Pairing of 16 active electrons in shells of a circular disc: quasi-spin bounds

Above three frozen levels, the model keeps seven levels at ε = 0, 1.1, 1.9, 2.8, 4.1, 4.5, 4.7 (in model units), with room for Ω = 1, 2, 2, 2, 2, 1, 2 time-reversed pairs. All 16 electrons are paired (seniority 0). With p_j pairs in level j, and S₊ = Σ S_j₊ creating a pair in any state,
H = 2.2 p₂ + 3.8 p₃ + 5.6 p₄ + 8.2 p₅ + 9 p₆ + 9.4 p₇ − G S₊S₋, G = 0.4.
Bound the lowest energy E in this sector.

Bounds are rounded outwards (lower ones down, upper ones up), and the terms that go into them to the safe side. Gaps come from the printed numbers, unless stated otherwise.

The levels are quasi-spins 1/2, 1, 1, 1, 1, 1/2, 1, with S_j₊S_j₋ = p_j(Ω_j − p_j + 1). The Fermi sea p = (1, 2, 2, 2, 1, 0, 0) gives E ≤ 31.4 − 0.4·(1·1 + 2·1 + 2·1 + 2·1 + 1·2) = 27.8. The total quasi-spin is ≤ 6, so its Casimir gives S₊S₋ ≤ 8·5 = 40 and E ≥ 31.4 − 0.4·40 = 15.4. The state φ that attains 40 fills each level to 2/3, and has energy (2/3)·67.4 − 16 ≤ 28.94.

Schur complement. The state φ draws 8 of 12 places without replacement, so its energy variance is (8·4/11)·[493.48/12 − (67.4/12)²] ≤ 27.859. Orthogonal to φ the quasi-spin is ≤ 5, so S₊S₋ ≤ 7·4 and H ≥ 31.4 − 0.4·28 = 20.2. With φ's energy rounded down, the lower root of (28.933 − E)(20.2 − E) = 27.859 gives E ≥ 17.71.

Cauchy–Schwarz. Here the hole ordering S₊S₋ = S₋S₊ + 4 does better. With weights w = 0.037, 0.094, 0.115, 0.155, 0.222, 0.156, 0.221 of sum 1, S₋S₊ ≤ Σ S_j₋S_j₊/w_j, so H ≥ Σ f_j(p_j) − 1.6 with convex f_j:
f₁ = −(0.4/0.037)(p + 1)(1 − p), increments 10.81
f₂ = 2.2 p − (0.4/0.094)(p + 1)(2 − p), increments 2.20, 10.71
f₃ = 3.8 p − (0.4/0.115)(p + 1)(2 − p), increments 3.80, 10.76
f₄ = 5.6 p − (0.4/0.155)(p + 1)(2 − p), increments 5.60, 10.76
f₅ = 8.2 p − (0.4/0.222)(p + 1)(2 − p), increments 8.20, 11.80
f₆ = 9 p − (0.4/0.156)(p + 1)(1 − p), increments 11.56
f₇ = 9.4 p − (0.4/0.221)(p + 1)(2 − p), increments 9.40, 13.02
The 8 smallest increments end at 10.76 (next: 10.81) and give p = (0, 2, 2, 2, 1, 0, 1), so E ≥ −10.811 + 4.4 + 7.6 + 11.2 + 4.596 − 2.565 + 5.78 − 1.6 ≥ 18.60.

Two-level pieces. Write H as a sum of six pieces, each with one step of the spectrum and a share of G, so that E is at least the sum of their minima. With q pairs above level k, a piece is tridiagonal in q, for two quasi-spins that Perron–Frobenius makes maximal.
k | piece | quasi-spins | q | lowest ≥
1 | 2.2 q − 0.004 S₊S₋ | 1/2, 11/2 | 7 to 8 | 15.255
2 | 1.6 q − 0.024 S₊S₋ | 3/2, 9/2 | 5 to 8 | 7.302
3 | 1.8 q − 0.1 S₊S₋ | 5/2, 7/2 | 3 to 7 | 2.890
4 | 2.6 q − 0.196 S₊S₋ | 7/2, 5/2 | 1 to 5 | −1.269
5 | 0.8 q − 0.056 S₊S₋ | 9/2, 3/2 | 0 to 3 | −1.228
6 | 0.4 q − 0.02 S₊S₋ | 5, 1 | 0 to 2 | −0.542
Piece 1 has diagonal (15.256, 17.472) and off-diagonal −0.004·(√32). Shifted by −15.255, its pivots are 0.00100, 1.7 > 0.
Piece 2 has diagonal (7.328, 8.928, 10.624, 12.416) and off-diagonal −0.024·(√72, √84, √48). Shifted by −7.302, its pivots are 0.0260, 0.0309, 1.76, 5.1 > 0.
Piece 6 has diagonal (−0.48, −0.2, 0.16) and off-diagonal −0.02·(√48, √56). Shifted by 0.542, its pivots are 0.0620, 0.0323, 0.0090 > 0.
Summing all six, E ≥ 22.40.

Barta. No off-diagonal element of H is positive, so E is at least the least local energy Hψ/ψ of any ψ > 0. With the amplitude Π x_j^p_j on each placement of the 8 pairs, Hψ/ψ = Σ 2ε_j p_j − G[8 + (Σ p_j/x_j)(Σ (Ω_j − p_j) x_j)]. For x = 1, 0.804, 0.664, 0.532, 0.313, 0.24, 0.212, the five lowest of the 120 fillings p and the highest are
(1, 2, 0, 0, 2, 1, 2): 48.6 − 0.4·(8 + 23.478·2.392) ≥ 22.93
(1, 2, 2, 2, 0, 1, 0): 32.2 − 0.4·(8 + 14.426·1.05) ≥ 22.94
(1, 2, 2, 2, 1, 0, 0): 31.4 − 0.4·(8 + 13.454·0.977) ≥ 22.94
(1, 2, 2, 2, 0, 0, 1): 32.6 − 0.4·(8 + 14.976·1.078) ≥ 22.94
(0, 0, 1, 2, 2, 1, 2): 59.2 − 0.4·(8 + 25.256·3.272) ≥ 22.94
(0, 1, 2, 2, 2, 1, 0): 46.4 − 0.4·(8 + 18.572·2.228) ≥ 26.64
So E ≥ 22.93.

The projected BCS state (S₁₊ + 0.77 S₂₊ + 0.61 S₃₊ + 0.44 S₄₊ + 0.23 S₅₊ + 0.18 S₆₊ + 0.17 S₇₊)⁸|0⟩/8! has a squared norm of about 0.00109, the t⁸ coefficient of (1 + t) (1 + 0.5929 t)² (1 + 0.3721 t)² (1 + 0.1936 t)² (1 + 0.0529 t)² (1 + 0.0324 t) (1 + 0.0289 t)². It has ⟨p⟩ ≈ 0.954, 1.85, 1.77, 1.58, 0.923, 0.328, 0.602 and, from unrounded values, Σ 2ε_j⟨p_j⟩ ≤ 35.7974 and ⟨S₊S₋⟩ ≥ 29.8218, so E ≤ 35.7974 − 0.4·29.8218 ≤ 23.869. Barta's least and greatest local energies Hψ/ψ for a converged ψ > 0 (120 components, 30 ms) give 23.851 ≤ E ≤ 23.852, with ⟨p⟩ ≈ 0.955, 1.85, 1.77, 1.59, 0.912, 0.338, 0.583. That upper bound is a gain of 3.948 on the sea, of which this projected state misses 0.43%.

The column G = 0.4 gives the gap from each lower bound above to 23.852, as a share of that gain. The other two use their own gains, and retuned, unrounded bounds.
method | G = 0.1 | G = 0.4 | G = 1.6 | time
Casimir | 1731% | 214% | 32% | <1 ms
Schur | 2174% | 156% | 4.6% | <1 ms
Cauchy–Schwarz | 615% | 133% | 53% | 80 ms
two-level pieces | 245% | 37% | 2.2% | 0.4 s
Barta | 141% | 23% | 1.1% | 40 ms